Counting the bound states of a Coulomb potential with delayed screening

In the continuum in three dimensions, H = −½∇² + V(r) in atomic units, with V(r) = −(1/r + 0.1)e^(−0.1r). For E = 0, −0.03 and −0.09, limit the number N(ℓ) of levels below E with angular momentum ℓ, and the total Σ(2ℓ + 1)N(ℓ).

Limits and their constants are rounded outwards to the digits shown (lower ones down, upper ones up), before being turned into whole counts. The tables' limits and the percentages come from the printed numbers.

In t = ln r, N(ℓ) counts the levels of −d²/dt² − q below −λ², where λ = ℓ + ½ and q = r²(E − V)/0.5. At E = 0, q = r(2 + 0.2r)e^(−0.1r), which peaks at r ≈ 16. As q ≤ 16.8 ≤ 4.5², only ℓ ≤ 3 can count (Hardy). Each nodal interval needs its own share of ∫q₊^p dt, where q₊ = max(q, 0) (Bargmann for p = 1, otherwise Glaser–Martin–Grosse–Thirring):
∫q₊ dt = 40, times 1/2, gives N ≤ 20.00/λ
∫q₊² dt = 450, times 3/16, gives N ≤ 84.38/λ³
∫q₊⁴ dt = 1396875/16 ≈ 87305, times 945/8192, gives N ≤ 10080/λ⁷
∫√q₊ dt ≈ 15.184, times 2/π, gives N ≤ 9.67, as V is monotonic (Calogero–Cohn)
Solvable wells in t, with y ∝ r^b, give both limits. Morse's c + A(2y − y²) has ⌈(√A − √(λ² − c))/|b| − ½⌉ levels. Pöschl and Teller's c + Ay/(1 + y)² has ⌈(√(A + b²/4) − 2√(λ² − c))/b − ½⌉ levels. A negative count means none. Interval arithmetic proves:
(a) Aimed at ℓ = 2, y = √(r/16) allows q ≥ −19.21 + 35(2y − y²), so N ≥ ⌈11.332 − 2√(λ² + 19.21)⌉.
(b) Aimed at ℓ = 0, y = (r/19)^(3/4) allows q ≥ −1.46 + 16(2y − y²), so N ≥ ⌈29/6 − 4√(λ² + 1.46)/3⌉.
(c) Aimed at ℓ = 2, y = (r/14)² allows q ≤ 3.47 + 60y/(1 + y)², so N ≤ ⌈3.406 − √(λ² − 3.47)⌉ for λ² > 3.47.
(d) Aimed at ℓ = 0, y = (r/11)^(3/2) allows q ≤ 0.23 + 84y/(1 + y)², so N ≤ ⌈5.631 − 4√(λ² − 0.23)/3⌉.
The table has the three integral limits that depend on λ, which are to be rounded down, and the lettered ones, which are to be rounded up. Then come the range that all the limits prove, Calogero and Cohn's included, and the true N from a validated node count.
ℓ | p=1 | p=2 | p=4 | (a) | (b) | (c) | (d) | proved | N
0 | 40.0 | 676 | 1300000 | 2.50 | 3.08 | none | 5.45 | 4–6 | 4
1 | 13.4 | 25.1 | 590 | 2.06 | 2.26 | none | 3.74 | 3–4 | 3
2 | 8.00 | 5.41 | 16.6 | 1.24 | 1.13 | 1.74 | 2.36 | 2 | 2
3 | 5.72 | 1.97 | 1.57 | 0.11 | −0.11 | 0.45 | 1.01 | 1 | 1
The total, 30, is bracketed by 4 + 9 + 10 + 7 = 30 and 6 + 12 + 10 + 7 = 35. For ℓ ≤ 3, Bargmann alone allows 154, and all the integrals 68. Numerically, as λ rises from ½, N drops at λ ≈ 1.1966, 2.0314, 2.8664 and 3.6991. These have Σλ ≈ 9.7935 and Σλ³ ≈ 84.2632, which are 49% and 99.9% of their Lieb–Thirring limits, 20.00 and 84.38.

At E = −0.03, q = (2r + 0.2r²)e^(−0.1r) − 0.06r², which peaks at r ≈ 8.3 and vanishes at 16.7. As q ≤ 9.12 ≤ 3.5², only ℓ ≤ 2 can count. The integrals are about 17.81601, 108.06, 6153.2 and 9.3080, so N ≤ 8.909/λ, 20.27/λ³, 709.9/λ⁷ and 5.93.
(a) Aimed at ℓ = 0, y = r/8.3 allows q ≥ −0.03 + 8.6(2y − y²), so N ≥ ⌈2.432 − √(λ² + 0.03)⌉.
(b) Aimed at ℓ = 2, y = (r/7.8)^(5/2) allows q ≤ 3.55 + 22.8y/(1 + y)², so N ≤ ⌈1.475 − 4√(λ² − 3.55)/5⌉ for λ² > 3.55.
(c) Aimed at ℓ = 0, y = (r/8.3)^(3/4) allows q ≤ 0.02 + 9.1(2y − y²), so N ≤ ⌈3.523 − 4√(λ² − 0.02)/3⌉.
ℓ | p=1 | p=2 | p=4 | (a) | (b) | (c) | proved | N
0 | 17.9 | 163 | 90900 | 1.90 | none | 2.89 | 2–3 | 2
1 | 5.94 | 6.01 | 41.6 | 0.92 | none | 1.54 | 1–2 | 1
2 | 3.57 | 1.30 | 1.17 | −0.08 | 0.17 | 0.20 | 0–1 | 1
The total, 10, is bracketed by 2 + 3 = 5 and 3 + 6 + 5 = 14.

At E = −0.09, q = (2r + 0.2r²)e^(−0.1r) − 0.18r², which peaks at r ≈ 4.4 and vanishes at 8.70. As q ≤ 4.68 ≤ 2.5², only ℓ ≤ 1 can count. The integrals are about 9.1401, 28.382, 424.64 and 6.6754, so N ≤ 4.571/λ, 5.322/λ³, 48.99/λ⁷ and 4.25.
(a) Aimed at ℓ = 1, y = r/4.4 allows q ≥ −0.34 + 5(2y − y²), so N ≥ ⌈1.736 − √(λ² + 0.34)⌉.
(b) Aimed at ℓ = 0, y = r/4.1 allows q ≥ −0.04 + 4.3(2y − y²), so N ≥ ⌈1.573 − √(λ² + 0.04)⌉.
(c) Aimed at ℓ = 1, y = r/4.8 allows q ≤ 0.66 + 4.1(2y − y²), so N ≤ ⌈1.525 − √(λ² − 0.66)⌉ for λ² > 0.66.
(d) Aimed at ℓ = 0, y = r/5.6 allows q ≤ 0.03 + 5.5(2y − y²), so N ≤ ⌈1.846 − √(λ² − 0.03)⌉.
ℓ | p=1 | p=2 | p=4 | (a) | (b) | (c) | (d) | proved | N
0 | 9.15 | 42.6 | 6280 | 0.96 | 1.03 | none | 1.38 | 2 | 2
1 | 3.05 | 1.58 | 2.87 | 0.12 | 0.05 | 0.27 | 0.36 | 1 | 1
The total is exactly 2 + 3 = 5.